Building the Kantorovich potential of three dipoles on 11 sites of a honeycomb lattice

A finite lattice model has three dipoles, at most one per site. Along two unit vectors at 60°, the sites are A (2,0), B (3,0), C (5,0), D (3,1), E (4,1), F (1,2), G (2,2), H (2,3), J (3,3), K (0,4), L (1,4):

  A B   C
     D E
  F G
     H J
  K L

The dipolar pair energy 200/r³ is rounded to w = 200, 38, 25, 11, 7, 5, 4, 3, 2 at squared distances r² = 1, 3, 4, 7, 9, 12, 13, 16, 21. The mean occupations are ρ = A 0.8, B 0.7, C 0.2, D 0.3, E 0.2, F 0.2, G 0.2, H 0.1, J 0.1, K 0.1, L 0.1. A plan is a mixture of configurations (lists of occupied sites) with these means, and V is the least mean repulsion of any plan. No quantum state with these occupations has less.

The pair energies are
    B  C   D   E  F   G   H   J  K   L
A 200  7  38  11 38  25   7   4  5   4
B     25 200  38 25  38  11   7  4   5
C         38 200  5  11   7  11  2   3
D            200 38 200  38  25  7  11
E                11  38  25  38  4   7
F                   200  38  11 38  25
G                       200  38 25  38
H                           200 38 200
J                               11  38
K                                  200

Given any potential u on the sites, call a configuration's repulsion minus its sum of u its net energy. If c is the lowest of the 165 net energies, averaging gives V ≥ c + Σ u_i ρ_i. Start from u = 0. The lowest configurations are ACK, ACL, so V ≥ c = 7 + 5 + 2 = 14.

If every lowest configuration has at most k dipoles in a set S, but ρ(S) > k, raising u on S by δ gains δ(ρ(S) − k), until a fuller configuration ties. Each step scans many sets for an S with a large gain. It lists the configurations that are lowest, then one that ties with them soonest and its present net energy. A site written twice counts double, and is raised by 2δ.
1. S = AB has ρ = 1.5 but gets 1 from ACK, ACL. ABK has 2 there, at 209, so δ = 195. Now u = (195, 195, 0, 0, 0, 0, 0, 0, 0, 0, 0), c = −181, V ≥ 111.5.
2. S = DFG has ρ = 0.7 but gets none from ABK, ABL, ACK, ACL. ACG has 1 there, at 43 − 195 = −152, so δ = 29. Now u = (195, 195, 0, 29, 0, 29, 29, 0, 0, 0, 0), c = −181, V ≥ 131.8.
3. S = BDEG has ρ = 1.4 but gets at most 1 from ABK, ABL, ACG, ACK, ACL, BFJ. BGK has 2 there, at 67 − 195 − 29 = −157, so δ = 24. Now u = (195, 219, 0, 53, 24, 29, 53, 0, 0, 0, 0), c = −205, V ≥ 141.4.
4. S = DEH has ρ = 0.6 but gets none from ABK, ABL, ACG, BFJ, BGK. AEK has 1 there, at 20 − 195 − 24 = −199, so δ = 6. Now u = (195, 219, 0, 59, 30, 29, 53, 6, 0, 0, 0), c = −205, V ≥ 145.
5. S = ABCDF has ρ = 2.2 but gets at most 2 from ABK, ABL, ACG, AEK, BFJ, BGK. BCF has 3 there, at 55 − 219 − 29 = −193, so δ = 12. Now u = (207, 231, 12, 71, 30, 41, 53, 6, 0, 0, 0), c = −229, V ≥ 147.4.
6. S = ABCDE has ρ = 2.2 but gets at most 2 from ABK, ABL, ACG, BCF, BFJ. ABE has 3 there, at 249 − 207 − 231 − 30 = −219, so δ = 10. Now u = (217, 241, 22, 81, 40, 41, 53, 6, 0, 0, 0), c = −249, V ≥ 149.4.
7. S = DHJ has ρ = 0.5 but gets none from ABE, ABK, ABL, ACG, BCF. ADK has 1 there, at 50 − 217 − 81 = −248, so δ = 1. Now u = (217, 241, 22, 82, 40, 41, 53, 7, 1, 0, 0), c = −249, V ≥ 149.9.
8. S = BDGHJ has ρ = 1.4 but gets 1 from ABE, ABK, ABL, ACG, ADK, BCF. ABG has 2 there, at 263 − 217 − 241 − 53 = −248, so δ = 1. Now u = (217, 242, 22, 83, 40, 41, 54, 8, 2, 0, 0), c = −250, V ≥ 150.3.
9. S = DEFGHJL has ρ = 1.2 but gets at most 1 from ABE, ABG, ABJ, ABK, ABL, ACG, ADK, BCF. BEF has 2 there, at 74 − 242 − 40 − 41 = −249, so δ = 1. Now u = (217, 242, 22, 84, 41, 42, 55, 9, 3, 0, 1), c = −251, V ≥ 150.5.
10. S = H has ρ = 0.1 but gets none from ABE, ABG, ABJ, ABL, ACG, ADK, BCF, BEF. ABH has 1 there, at 218 − 217 − 242 − 9 = −250, so δ = 1. Now u = (217, 242, 22, 84, 41, 42, 55, 10, 3, 0, 1), c = −251, V ≥ 150.6.
11. S = ABCDDEFGHJ has ρ = 3.1 but gets at most 3 from ABE, ABG, ABH, ABJ, ABL, ACG, ADK, BCF, BEF. ACD has 4 there, at 83 − 217 − 22 − 84 = −240, so δ = 11. Now u = (228, 253, 33, 106, 52, 53, 66, 21, 14, 0, 1), c = −284, V ≥ 151.7.
12. S = L has ρ = 0.1 but gets none from ABE, ABG, ABH, ABJ, ACD, ACG, ADK, BCF, BEF. ADL has 1 there, at 53 − 228 − 106 − 1 = −282, so δ = 2. Now u = (228, 253, 33, 106, 52, 53, 66, 21, 14, 0, 3), c = −284, V ≥ 151.9.

The lowest configurations can now be mixed into ρ, and such a plan attains the bound:
probability | configuration | repulsion | sum of u
0.2 | ABG | 200 + 25 + 38 = 263 | 547
0.1 | ABE | 200 + 11 + 38 = 249 | 533
0.1 | ABH | 200 + 7 + 11 = 218 | 502
0.1 | ABJ | 200 + 4 + 7 = 211 | 495
0.1 | ACD | 7 + 38 + 38 = 83 | 367
0.1 | ADK | 38 + 5 + 7 = 50 | 334
0.1 | ADL | 38 + 4 + 11 = 53 | 337
0.1 | BCF | 25 + 25 + 5 = 55 | 339
0.1 | BEF | 38 + 25 + 11 = 74 | 358
Hence V = 0.2·263 + 0.1·249 + 0.1·218 + 0.1·211 + 0.1·83 + 0.1·50 + 0.1·53 + 0.1·55 + 0.1·74 = 151.9, which is 111.97 below the mean field, Σ_{i<j} w_ij ρ_i ρ_j = 263.87. Relative to that 111.97, the gap was 123% initially, 9.4% after step 3, 2.2% after step 6, 1.3% after step 9 and 0.18% after step 11.

A state with this density exceeds V by its mean net energy above c. The next configurations are ABC (2 above), ADJ (3 above), BCG (6 above), BFJ (7 above), ABL (9 above) and ADF (11 above), which ties with one other. So any state with this density, quantum or classical, whose repulsion is at most 152.1 has at least 90% of its probability on the ten lowest ones.